Rotating before bounding: a compass model on a strip of three triangles

Each site has a spin ½ with Pauli matrices X, Y, Z, and a string is a product of these. Enclose the lowest eigenvalue E₀ of
  (a) H = Y₁Y₂ − X₁X₃ − Z₂Z₃ + X₂X₄ − Y₃Y₄ − X₃X₅ + Z₄Z₅
  (b) H = −X₁X₂ − Y₁Y₃ − Y₂Y₃ − Z₂Z₄ − X₃X₄ − Z₃Z₅ − Y₄Y₅

Bounds, including intermediate ones, are rounded outwards (lower ones down, upper ones up). Percentages come from the rounded numbers as printed.

(a) A sum Σ aP of mutually anticommuting strings squares to Σ a², so it is at least −√(Σ a²). Splitting the terms into such groups,
  Y₁Y₂ − X₁X₃ − Z₂Z₃ ≥ −√(1 + 1 + 1) = −√3
  −Y₃Y₄ − X₃X₅ + Z₄Z₅ ≥ −√(1 + 1 + 1) = −√3
  X₂X₄ ≥ −1
and E₀ ≥ −1 − 2√3 ≥ −4.4642.

A unitary U = exp(iθG/2) keeps the spectrum but changes this bound, so G and θ can be chosen to improve it. A string P that anticommutes with G becomes U†PU = cP + i·sPG, where c = cos θ and s = sin θ. G = Z₁Y₂X₃ with c = 0.6, s = 0.8 sends
  Y₁Y₂ → 0.6Y₁Y₂ − 0.8X₁X₃, −X₁X₃ → −0.6X₁X₃ − 0.8Y₁Y₂, X₂X₄ → 0.6X₂X₄ − 0.8Z₁Z₂X₃X₄, −Y₃Y₄ → −0.6Y₃Y₄ − 0.8Z₁Y₂Z₃Y₄
and gives H′ = −0.2Y₁Y₂ − 1.4X₁X₃ − Z₂Z₃ + 0.6X₂X₄ − 0.8Z₁Z₂X₃X₄ − 0.6Y₃Y₄ − 0.8Z₁Y₂Z₃Y₄ − X₃X₅ + Z₄Z₅.

Grouping again,
  −0.2Y₁Y₂ + 0.6X₂X₄ ≥ −0.633
  −1.4X₁X₃ − Z₂Z₃ − 0.8Z₁Z₂X₃X₄ ≥ −1.898
  −0.8Z₁Y₂Z₃Y₄ − 0.6Y₃Y₄ − X₃X₅ + Z₄Z₅ ≥ −1.733
so E₀ ≥ −4.264.

For an upper bound, use the original H and start from the uniform mixture with X₁X₃ = X₃X₅ = 1, X₂X₄ = −1. Apply U in turn for
  G = X₂Y₄Z₅, c₁ = 15/17, s₁ = 8/17
  G = Z₁Y₂X₃, c₂ = 15/17, s₂ = 8/17
  G = Z₃Y₄X₅, c₃ = 24/25, s₃ = −7/25
  G = X₁Z₂Y₃, c₄ = 24/25, s₄ = 7/25
Only products of the fixed strings have nonzero means in the starting state, so ⟨Y₁Y₂⟩ = −s₂ = −8/17, ⟨X₁X₃⟩ = c₂c₃c₄ = 1728/2125, ⟨Z₂Z₃⟩ = c₂c₃s₄ = 504/2125, ⟨X₂X₄⟩ = −c₁c₂c₃c₄ = −5184/7225, ⟨Y₃Y₄⟩ = −c₁s₃ = 21/85, ⟨X₃X₅⟩ = c₁c₃c₄ = 1728/2125, ⟨Z₄Z₅⟩ = −s₁ = −8/17. This gives ⟨H⟩ = −8/17 − 1728/2125 − 504/2125 − 5184/7225 − 21/85 − 1728/2125 − 8/17 ≤ −3.7692.

Hence −4.264 ≤ E₀ ≤ −3.7692, a gap of 13% of the trial energy's depth below the spectrum's mean (at 0). Numerically (uncertified) E₀ ≈ −3.8642, so the lower bound has 81% of the slack.

(b) Grouping the terms,
  −X₁X₂ − Y₂Y₃ − Z₂Z₄ ≥ −√(1 + 1 + 1) = −√3
  −X₃X₄ − Z₃Z₅ − Y₄Y₅ ≥ −√(1 + 1 + 1) = −√3
  −Y₁Y₃ ≥ −1
and E₀ ≥ −1 − 2√3 ≥ −4.4642.

G = Z₃Y₄X₅ with c = 0.6, s = −0.8 sends
  −Y₁Y₃ → −0.6Y₁Y₃ − 0.8Y₁X₃Y₄X₅, −Y₂Y₃ → −0.6Y₂Y₃ − 0.8Y₂X₃Y₄X₅, −Z₂Z₄ → −0.6Z₂Z₄ + 0.8Z₂Z₃X₄X₅, −Z₃Z₅ → −0.6Z₃Z₅ − 0.8Y₄Y₅, −Y₄Y₅ → −0.6Y₄Y₅ + 0.8Z₃Z₅
and gives H′ = −X₁X₂ − 0.6Y₁Y₃ − 0.8Y₁X₃Y₄X₅ − 0.6Y₂Y₃ − 0.8Y₂X₃Y₄X₅ − 0.6Z₂Z₄ + 0.8Z₂Z₃X₄X₅ − X₃X₄ + 0.2Z₃Z₅ − 1.4Y₄Y₅.
G = Y₂Z₃X₄ with c = 0.96, s = −0.28 sends
  −X₁X₂ → −0.96X₁X₂ − 0.28X₁Z₂Z₃X₄, −0.6Y₁Y₃ → −0.576Y₁Y₃ − 0.168Y₁Y₂X₃X₄, −0.6Y₂Y₃ → −0.576Y₂Y₃ − 0.168X₃X₄, 0.8Z₂Z₃X₄X₅ → 0.768Z₂Z₃X₄X₅ − 0.224X₂X₅, −X₃X₄ → −0.96X₃X₄ + 0.28Y₂Y₃, −1.4Y₄Y₅ → −1.344Y₄Y₅ + 0.392Y₂Z₃Z₄Y₅
and gives H″ = −0.96X₁X₂ − 0.28X₁Z₂Z₃X₄ − 0.576Y₁Y₃ − 0.168Y₁Y₂X₃X₄ − 0.8Y₁X₃Y₄X₅ − 0.296Y₂Y₃ − 1.128X₃X₄ − 0.8Y₂X₃Y₄X₅ − 0.6Z₂Z₄ + 0.768Z₂Z₃X₄X₅ − 0.224X₂X₅ + 0.2Z₃Z₅ − 1.344Y₄Y₅ + 0.392Y₂Z₃Z₄Y₅.

Grouping again,
  −0.96X₁X₂ − 0.576Y₁Y₃ + 0.768Z₂Z₃X₄X₅ − 0.8Y₂X₃Y₄X₅ + 0.392Y₂Z₃Z₄Y₅ ≥ −1.624
  −0.296Y₂Y₃ − 0.168Y₁Y₂X₃X₄ − 0.224X₂X₅ + 0.2Z₃Z₅ ≥ −0.454
  −1.128X₃X₄ − 0.28X₁Z₂Z₃X₄ − 0.6Z₂Z₄ − 0.8Y₁X₃Y₄X₅ − 1.344Y₄Y₅ ≥ −2.039
so E₀ ≥ −4.117.

For an upper bound, use the original H and start from the uniform mixture with Y₁Y₃ = Y₂Y₃ = Y₄Y₅ = 1. Apply U in turn for
  G = Z₁X₂Y₃, c₁ = 15/17, s₁ = 8/17
  G = Z₂X₄Y₅, c₂ = 12/13, s₂ = −5/13
  G = X₃Z₄Y₅, c₃ = 12/13, s₃ = 5/13
  G = Z₃Y₄X₅, c₄ = 24/25, s₄ = −7/25
Then ⟨X₁X₂⟩ = s₁c₂ = 96/221, ⟨Y₁Y₃⟩ = c₁c₃c₄ = 864/1105, ⟨Y₂Y₃⟩ = c₁c₂c₃c₄ = 10368/14365, ⟨Z₂Z₄⟩ = −s₂c₄ = 24/65, ⟨X₃X₄⟩ = c₂s₃ = 60/169, ⟨Z₃Z₅⟩ = −c₂c₃s₄ = 1008/4225, ⟨Y₄Y₅⟩ = c₂c₃c₄ = 3456/4225. This gives ⟨H⟩ = −96/221 − 864/1105 − 10368/14365 − 24/65 − 60/169 − 1008/4225 − 3456/4225 ≤ −3.7188.

Hence −4.117 ≤ E₀ ≤ −3.7188, a gap of 11% of the trial energy's depth below the spectrum's mean (at 0). Numerically E₀ ≈ −3.8814, so the lower bound has 59% of the slack.